H₈⁷⁺ as a square antiprism: a lower bound from the local energy of a combination of Slater functions

An electron moves around these fixed nuclei, with positions (x, y, z) in bohr:
  1: charge 1 at (1.98, 0, 1.18)
  2: charge 1 at (0, 1.98, 1.18)
  3: charge 1 at (−1.98, 0, 1.18)
  4: charge 1 at (0, −1.98, 1.18)
  5: charge 1 at (1.4, 1.4, −1.18)
  6: charge 1 at (−1.4, 1.4, −1.18)
  7: charge 1 at (−1.4, −1.4, −1.18)
  8: charge 1 at (1.4, −1.4, −1.18)
E is the ground-state energy. In atomic units, without the constant repulsion between the nuclei, H = −∇²/2 + V, where V is the sum over the nuclei of −(charge)/(distance from the nucleus). Write Δ for ∇².
A variational calculation with many Gaussians gives E ≈ −3.0953 (computed). The task is to prove a lower bound without a basis set.

Terms that are alike share a coefficient, and are written as sums:
  Σ is over all the nuclei
  Σ_K is over the pairs (1, 2), (1, 4), (2, 3), (3, 4), (5, 6), (5, 8), (6, 7) and (7, 8), 2.8 apart
  Σ_L is over the pairs (1, 5), (1, 8), (2, 5), (2, 6), (3, 6), (3, 7), (4, 7) and (4, 8), 2.8 apart
  Σ_M is over the pairs (1, 3), (2, 4), (5, 7) and (6, 8), 4.0 apart
  Σ_T is over the triples (1, 2, 5), (1, 4, 8), (2, 3, 6), (3, 4, 7), (5, 6, 2), (5, 8, 1), (6, 7, 3) and (7, 8, 4)
Inside a sum, a, b and d are the electron's distances from the first, second and third nucleus. So |∇a| = 1 and Δa = 2/a, and c = ∇a·∇b is the cosine of the angle between the directions to the two nuclei. Also r² = x² + y² + z².

For a positive function P, which may have cusps but no kink across a surface, the local energy of φ = P is
  W = Hφ/φ = V − ΔP/(2P).
For any state ψ, integration by parts gives ⟨ψ|H − W|ψ⟩ = ∫|∇ψ − ψ∇φ/φ|²/2 ≥ 0, so E ≥ inf W (Barta's inequality). If P is a linear combination of fixed functions, W ≥ a given bound is one linear constraint on the coefficients for each point, so the best bound comes from linear programs, and needs no integrals. Only a few constraints are active. Adding a multiple of f to P changes W at the rate ((V − W)f − Δf/2)/P. The sum of these rates, weighted by the active constraints' Lagrange multipliers, is the rate at which the best bound starts to change, so it gives the coefficient's sign. The exception is an f that outgrows P far away, as a negative coefficient would then make P negative. Limits are for ε → 0⁺. Where W diverges, the constraint is that its leading coefficient is not negative, and the rates are those of that coefficient. The rates use the printed coefficients. Multipliers and optimized values are only computed. The multipliers add up to 1, apart from those where W diverges, and negligible ones are left out. “Proved” means that P > 0 and W ≥ the bound were verified for all configurations by interval arithmetic on boxes, with 1/r as a coordinate far away, and with each pole bounded through its coefficient. Proved bounds are rounded down, and the gaps and their percentages come from the bounds and E as printed.

Far away, W tends to −k²/2 if P falls off as exp(−kr), so the bound can only approach E if k ≤ √(−2E) ≈ 2.49. Start with equal orbitals on all the nuclei, P = Σ(exp(−2.3a)). At a nucleus, W has a pole with coefficient 2.3/P minus the charge. For one nucleus of each kind:
  nucleus 1: P ≈ 1.007, coefficient 1.284
No pole is negative, and E ≥ −5.2 is proved, which leaves a gap of 2.1 to the computed E. W is lowest at (0, 0, 0), 2.3 from nuclei 1, 2, 3, 4, 5, 6, 7 and 8, which is constraint (1).

Each new term comes from a scan of simple ones, with exponents and constants sized from the variational calculation. Every candidate in turn is added, with all the coefficients roughly optimized, and is set aside if that fails or makes them very large. One of the rest is picked by how close its bound comes to the computed E, with a penalty for a long formula. The other candidates shown are sampled afterwards, favouring those that gain, but leaving out any that beat it or nearly tie. Pairs of the candidates shown are tried too, though some may be skipped. A pair is kept only if it looks clearly better than those tried that include the term picked and have no tiny coefficient. The search also tries dropping a term that it added earlier. These tries are reported only when they are adopted.

Round 1. About 70 candidates are tried for a term βf, including these:
  f = Σ_M(ab exp(−1.15a − 1.15b)), Δf = Σ_M((2a/b + 2b/a − 2.3a(2 + c) − 2.3b(2 + c) + 2c + 2.645ab(1 + c)) exp(−1.15a − 1.15b)). It outgrows P far away, so β ≥ 0.
  f = exp(−2.3√(5 + r²)), Δf = (5.29r²/(5 + r²) + 2.3r²/((5 + r²)√(5 + r²)) − 6.9/√(5 + r²)) exp(−2.3√(5 + r²)).
  f = Σ_K((a + b)² exp(−1.15a − 1.15b)), Δf = Σ_K((4(a + b)/a − 2.3(a + b)²/a + 4(a + b)/b − 2.3(a + b)²/b + 4(1 + c) − 9.2(1 + c)(a + b) + 2.645(1 + c)(a + b)²) exp(−1.15a − 1.15b)). It outgrows P far away, so β ≥ 0.
  f = Σ_L((a + b)² exp(−1.15a − 1.15b)), Δf = Σ_L((4(a + b)/a − 2.3(a + b)²/a + 4(a + b)/b − 2.3(a + b)²/b + 4(1 + c) − 9.2(1 + c)(a + b) + 2.645(1 + c)(a + b)²) exp(−1.15a − 1.15b)). It outgrows P far away, so β ≥ 0.
With all the coefficients optimized again:
  f | rate at (1) | best β | bound
  Σ_M(ab exp(−1.15a − 1.15b)) | 5.8 | 5.1 | −3.59
  exp(−2.3√(5 + r²)) | 0.47 | 400 | −3.74
  Σ_K((a + b)² exp(−1.15a − 1.15b)) | 37 | 1.8 | −3.42
  Σ_L((a + b)² exp(−1.15a − 1.15b)) | 37 | 1.9 | −3.46
Keep Σ_K((a + b)² exp(−1.15a − 1.15b)), so that P = Σ(exp(−2.3a)) + β Σ_K((a + b)² exp(−1.15a − 1.15b)).
With β = 1.8, E ≥ −3.43 is proved, which leaves a gap of 0.33.
At the optimum, the active constraints are:
  (1) (0, 0, 0), 2.3 from nuclei 1, 2, 3, 4, 5, 6, 7 and 8: multiplier 0.85
  (2) (1.13, 1.13, −0.93), 0.46 from nucleus 5: multiplier 0.15

Round 2. About 70 candidates are tried for a term γf, including these:
  f = Σ(a² exp(−2.3a)), Δf = Σ((6 − 13.8a + 5.29a²) exp(−2.3a)).
  f = Σ_M((a + b)² exp(−1.15a − 1.15b)), Δf = Σ_M((4(a + b)/a − 2.3(a + b)²/a + 4(a + b)/b − 2.3(a + b)²/b + 4(1 + c) − 9.2(1 + c)(a + b) + 2.645(1 + c)(a + b)²) exp(−1.15a − 1.15b)).
  f = Σ(exp(−2.3a)/(5 + a)), Δf = Σ((−4.6/(a(5 + a)) + 5.29/(5 + a) − 2/(a(5 + a)²) + 4.6/(5 + a)² + 2/(5 + a)³) exp(−2.3a)).
  f = Σ_L(exp(−1.15a − 1.15b)/(a + b)), Δf = Σ_L((−2.3/(a(a + b)) − 2.3/(b(a + b)) + 2.645(1 + c)/(a + b) − 2/(a(a + b)²) − 2/(b(a + b)²) + 4.6(1 + c)/(a + b)² + 4(1 + c)/(a + b)³) exp(−1.15a − 1.15b)).
  f = z² exp(−2.3√(5 + r²))/(5 + r²), Δf = (2/(5 + r²) − 16.1z²/((5 + r²)√(5 + r²)) − 14z²/(5 + r²)² + 5.29r²z²/(5 + r²)² + 11.5r²z²/((5 + r²)²√(5 + r²)) + 8r²z²/(5 + r²)³) exp(−2.3√(5 + r²)).
  f = Σ_M(exp(−1.15a − 1.15b)), Δf = Σ_M((−2.3/a − 2.3/b + 2.645(1 + c)) exp(−1.15a − 1.15b)).
With all the coefficients optimized again:
  f | rates at (1), (2) | weighted sum | best γ | bound
  Σ(a² exp(−2.3a)) | −0.036, −0.20 | −0.061 | −1.4 | −3.37
  Σ_M((a + b)² exp(−1.15a − 1.15b)) | 0.096, −0.042 | 0.075 | 0.39 | −3.39
  Σ(exp(−2.3a)/(5 + a)) | −0.0069, 0.042 | 0.00044 | no gain (meaning under about 1% of what is left to gain)
  Σ_L(exp(−1.15a − 1.15b)/(a + b)) | −0.0070, 0.017 | −0.0034 | no gain
  z² exp(−2.3√(5 + r²))/(5 + r²) | −0.00075, −0.000056 | −0.00065 | −84 | −3.39
  Σ_M(exp(−1.15a − 1.15b)) | 0.0033, 0.0044 | 0.0035 | 16 | −3.38
Some of their pairs, including the one that looked best, as γf + δg:
  f | g | best γ, δ | bound
  Σ_M((a + b)² exp(−1.15a − 1.15b)) | Σ_L(exp(−1.15a − 1.15b)/(a + b)) | 4.4, 13 | −3.28
  Σ(a² exp(−2.3a)) | Σ_L(exp(−1.15a − 1.15b)/(a + b)) | −2.1, 2.3 | −3.36
  Σ_M((a + b)² exp(−1.15a − 1.15b)) | Σ(exp(−2.3a)/(5 + a)) | 0.42, −3.5 | −3.36
  Σ_M((a + b)² exp(−1.15a − 1.15b)) | z² exp(−2.3√(5 + r²))/(5 + r²) | 1.7, −270 | −3.38
Keep Σ_M((a + b)² exp(−1.15a − 1.15b)) and Σ_L(exp(−1.15a − 1.15b)/(a + b)), so that P = Σ(exp(−2.3a)) + β Σ_K((a + b)² exp(−1.15a − 1.15b)) + γ Σ_M((a + b)² exp(−1.15a − 1.15b)) + δ Σ_L(exp(−1.15a − 1.15b)/(a + b)).
With δ = 13, γ = 4.4 and β = 0.09, E ≥ −3.285 is proved, which leaves a gap of 0.19.
At the optimum, the active constraints are:
  (1) (0.99, 0.99, −1.06), 0.59 from nucleus 5: multiplier 0.53
  (2) (0.75, 0.75, −0.03), 1.5 from nucleus 5: multiplier 0.31
  (3) (2.9, 0, 0.6), 1.1 from nucleus 1: multiplier 0.16

Round 3. About 70 candidates are tried for a term ηf, including these:
  f = Σ_K(ab exp(−3a − 3b)), Δf = Σ_K((2a/b + 2b/a − 6a(2 + c) − 6b(2 + c) + 2c + 18ab(1 + c)) exp(−3a − 3b)).
  f = Σ_K((a² − b²) exp(−4a) + (b² − a²) exp(−4b)), Δf = Σ_K((−24a + 8b²/a + 16a² − 16b² + 16bc) exp(−4a) + (8a²/b − 24b − 16a² + 16ac + 16b²) exp(−4b)).
  f = Σ_L(exp(−1.15a − 1.15b)), Δf = Σ_L((−2.3/a − 2.3/b + 2.645(1 + c)) exp(−1.15a − 1.15b)).
  f = Σ_M((a − b)² exp(−1.15a − 1.15b)), Δf = Σ_M((4(a − b)/a − 2.3(a − b)²/a − 4(a − b)/b − 2.3(a − b)²/b + 4(1 − c) + 2.645(1 + c)(a − b)²) exp(−1.15a − 1.15b)).
With all the coefficients optimized again:
  f | rates at (1), (2), (3) | weighted sum | best η | bound
  Σ_K(ab exp(−3a − 3b)) | 0.00029, −0.00018, −0.000099 | 0.000082 | no gain
  Σ_K((a² − b²) exp(−4a) + (b² − a²) exp(−4b)) | 2.7, 0.13, 1.6 | 1.7 | 0.014 | −3.266
  Σ_L(exp(−1.15a − 1.15b)) | 0.0046, −0.000063, 0.019 | 0.0055 | 18 | −3.232
  Σ_M((a − b)² exp(−1.15a − 1.15b)) | 0.076, −0.015, −0.016 | 0.033 | 1.1 | −3.272
Keep Σ_L(exp(−1.15a − 1.15b)), so that P = Σ(exp(−2.3a)) + β Σ_K((a + b)² exp(−1.15a − 1.15b)) + γ Σ_M((a + b)² exp(−1.15a − 1.15b)) + δ Σ_L(exp(−1.15a − 1.15b)/(a + b)) + η Σ_L(exp(−1.15a − 1.15b)).
With η = 20, δ = −30, γ = 5.4 and β = −0.44, E ≥ −3.236 is proved, which leaves a gap of 0.14.

Round 4. So far k = 2.3. Try other values in P = Σ(exp(−ka)) + β Σ_K((a + b)² exp(−0.5ka − 0.5kb)) + γ Σ_M((a + b)² exp(−0.5ka − 0.5kb)) + δ Σ_L(exp(−0.5ka − 0.5kb)/(a + b)) + η Σ_L(exp(−0.5ka − 0.5kb)), optimizing the coefficients for each:
  k = 1.7: set aside (meaning that the optimization failed, or made a coefficient far larger)
  k = 1.9: −3.319
  k = 2.1: −3.276
  k = 2.3: −3.232
  k = 2.4: set aside
So k stays at 2.3.

Round 5. About 70 candidates are tried for a term ζf, including these:
  f = Σ_T(exp(−0.77a − 0.77b − 0.77d)).
  f = Σ(a² exp(−6a)), Δf = Σ((6 − 36a + 36a²) exp(−6a)).
  f = z² exp(−2.3√(2 + r²))/(2 + r²), Δf = (2/(2 + r²) − 16.1z²/((2 + r²)√(2 + r²)) − 14z²/(2 + r²)² + 5.29r²z²/(2 + r²)² + 11.5r²z²/((2 + r²)²√(2 + r²)) + 8r²z²/(2 + r²)³) exp(−2.3√(2 + r²)).
  f = Σ(a³ exp(−2.3a)), Δf = Σ((12a − 18.4a² + 5.29a³) exp(−2.3a)). It outgrows P far away, so ζ ≥ 0.
  f = Σ_K((a − b)² exp(−1.15a − 1.15b)), Δf = Σ_K((4(a − b)/a − 2.3(a − b)²/a − 4(a − b)/b − 2.3(a − b)²/b + 4(1 − c) + 2.645(1 + c)(a − b)²) exp(−1.15a − 1.15b)).
  f = Σ_M(exp(−2a − 2b)), Δf = Σ_M((−4/a − 4/b + 8 + 8c) exp(−2a − 2b)).
  f = Σ_K(exp(−1.15a − 1.15b)/(a + b)), Δf = Σ_K((−2.3/(a(a + b)) − 2.3/(b(a + b)) + 2.645(1 + c)/(a + b) − 2/(a(a + b)²) − 2/(b(a + b)²) + 4.6(1 + c)/(a + b)² + 4(1 + c)/(a + b)³) exp(−1.15a − 1.15b)).
With all the coefficients optimized again:
  f | best ζ | bound
  Σ_T(exp(−0.77a − 0.77b − 0.77d)) | no gain
  Σ(a² exp(−6a)) | 1.8 | −3.226
  z² exp(−2.3√(2 + r²))/(2 + r²) | −4.4 | −3.223
  Σ(a³ exp(−2.3a)) | no gain
  Σ_K((a − b)² exp(−1.15a − 1.15b)) | 2.6 | −3.216
  Σ_M(exp(−2a − 2b)) | no gain
  Σ_K(exp(−1.15a − 1.15b)/(a + b)) | no gain
Keep Σ_K((a − b)² exp(−1.15a − 1.15b)), so that P = Σ(exp(−2.3a)) + β Σ_K((a + b)² exp(−1.15a − 1.15b)) + γ Σ_M((a + b)² exp(−1.15a − 1.15b)) + δ Σ_L(exp(−1.15a − 1.15b)/(a + b)) + η Σ_L(exp(−1.15a − 1.15b)) + ζ Σ_K((a − b)² exp(−1.15a − 1.15b)).
With ζ = 3, η = 60, δ = −90, γ = 20 and β = −1.5, E ≥ −3.22 is proved, which leaves a gap of 0.12.

Round 6. About 70 candidates are tried for a term κf, including these:
  f = Σ_M(exp(−1.15a − 1.15b)/(a + b)), Δf = Σ_M((−2.3/(a(a + b)) − 2.3/(b(a + b)) + 2.645(1 + c)/(a + b) − 2/(a(a + b)²) − 2/(b(a + b)²) + 4.6(1 + c)/(a + b)² + 4(1 + c)/(a + b)³) exp(−1.15a − 1.15b)).
  f = Σ(a³ exp(−2.3a)). It outgrows P far away, so κ ≥ 0.
  f = exp(−2.3√(5 + r²)).
  f = Σ_T(abd exp(−0.77a − 0.77b − 0.77d)).
  f = Σ_K(exp(−2a − 2b)), Δf = Σ_K((−4/a − 4/b + 8 + 8c) exp(−2a − 2b)).
With all the coefficients optimized again:
  f | best κ | bound
  Σ_M(exp(−1.15a − 1.15b)/(a + b)) | −160 | −3.198
  Σ(a³ exp(−2.3a)) | 0.19 | −3.215
  exp(−2.3√(5 + r²)) | 95 | −3.193
  Σ_T(abd exp(−0.77a − 0.77b − 0.77d)) | 1.8 | −3.213
  Σ_K(exp(−2a − 2b)) | −18 | −3.209
Keep exp(−2.3√(5 + r²)), so that P = Σ(exp(−2.3a)) + β Σ_K((a + b)² exp(−1.15a − 1.15b)) + γ Σ_M((a + b)² exp(−1.15a − 1.15b)) + δ Σ_L(exp(−1.15a − 1.15b)/(a + b)) + η Σ_L(exp(−1.15a − 1.15b)) + ζ Σ_K((a − b)² exp(−1.15a − 1.15b)) + κ exp(−2.3√(5 + r²)).
With κ = 100, ζ = 1.3, η = 50, δ = −74, γ = 10.5 and β = −0.6, E ≥ −3.196 is proved, which leaves a gap of 0.10.

In all, P = Σ(exp(−2.3a)) − 0.6 Σ_K((a + b)² exp(−1.15a − 1.15b)) + 10.5 Σ_M((a + b)² exp(−1.15a − 1.15b)) − 74 Σ_L(exp(−1.15a − 1.15b)/(a + b)) + 50 Σ_L(exp(−1.15a − 1.15b)) + 1.3 Σ_K((a − b)² exp(−1.15a − 1.15b)) + 100 exp(−2.3√(5 + r²))
gives E ≥ −3.196. The gap is 3.3% of the binding energy, −E.